A quadrilateral in the magnetic field B = 2.5

The vertices are (0, 0), (5, 0), (5, 2) and (0, 1). Bound the lowest eigenvalue λ₁ of the continuum (−i∇ − A)², with curl A = B and hard walls.

Bounds, including that on |A|, are rounded outwards (lower ones down, upper ones up). Percentages come from the printed bounds.

The flux is 2.5×7.5/2π = 2.98 quanta. Take A = B(0.1x − 0.8y + 0.3, 0.2x − 0.1y − 0.6).

corner | A/B | squared
(0, 0) | (0.3, −0.6) | 0.45
(5, 0) | (0.8, 0.4) | 0.8
(5, 2) | (−0.8, 0.2) | 0.68
(0, 1) | (−0.5, −0.7) | 0.74

So |A| ≤ 0.895B, and by the triangle inequality no √λₙ moves faster than 0.895 per unit of B. If the bound so carried for level n exceeds Ritz value n − 1, Lehmann–Goerisch restores tight lower bounds below n. Each step thus spends at least one level. At B = 0, where Lehmann–Goerisch starts the chain from Liu's bound on a higher level, 4.3615 ≤ λ₁ ≤ 4.3616. Each row carries one bound to the next field, checks it against the Ritz value below it, and encloses λ₁ there.

at the old B | new B | carried bound | Ritz | λ₁
λ₁₆ ≥ 36.05 | 0.1 | (√36.05 − 0.0895)² ≥ 34.98 | λ₁₅ ≤ 34.81 | 4.362 to 4.363
λ₁₅ ≥ 34.47 | 0.44 | (√34.47 − 0.3043)² ≥ 30.98 | λ₁₄ ≤ 30.79 | 4.375 to 4.376
λ₁₄ ≥ 30.61 | 0.5 | (√30.61 − 0.0537)² ≥ 30.01 | λ₁₃ ≤ 29.82 | 4.379 to 4.380
λ₁₂ ≥ 29.51 | 0.8 | (√29.51 − 0.2685)² ≥ 26.66 | λ₁₁ ≤ 26.44 | 4.407 to 4.408
λ₁₁ ≥ 26.38 | 1.06 | (√26.38 − 0.2327)² ≥ 24.04 | λ₁₀ ≤ 23.95 | 4.442 to 4.443
λ₁₀ ≥ 23.85 | 1.2 | (√23.85 − 0.1253)² ≥ 22.64 | λ₉ ≤ 22.40 | 4.465 to 4.466
λ₉ ≥ 22.36 | 1.56 | (√22.36 − 0.3222)² ≥ 19.41 | λ₈ ≤ 19.33 | 4.537 to 4.538
λ₈ ≥ 19.29 | 1.7 | (√19.29 − 0.1253)² ≥ 18.20 | λ₇ ≤ 18.10 | 4.569 to 4.570
λ₇ ≥ 18.06 | 2.04 | (√18.06 − 0.3043)² ≥ 15.56 | λ₆ ≤ 15.49 | 4.660 to 4.661
λ₆ ≥ 15.47 | 2.24 | (√15.47 − 0.179)² ≥ 14.09 | λ₅ ≤ 13.98 | 4.721 to 4.722
λ₅ ≥ 13.96 | 2.5 | (√13.96 − 0.2327)² ≥ 12.27 | λ₄ ≤ 10.98 | 4.80788 to 4.80789

After 11 steps with 721 quintic functions (2.2 s), 4.80788 ≤ λ₁ ≤ 4.80789, a width of 0.0022% of the magnetic shift, which is about 4.80789 − 4.3615 = 0.44639. Also 6.564 ≤ λ₂ ≤ 6.565 and 8.551 ≤ λ₃ ≤ 8.552. The Landau bound λ₁ ≥ B reaches 52% of λ₁, and the diamagnetic bound, which is the field-free 4.3615, reaches 91%. Uncertified, the field-free state has the position covariance C ≈ [0.450, 0.0377; 0.0377, 0.0959], so its shift B² det C/tr C ≈ 0.478 in the best linear gauge is 1.07 times the true one.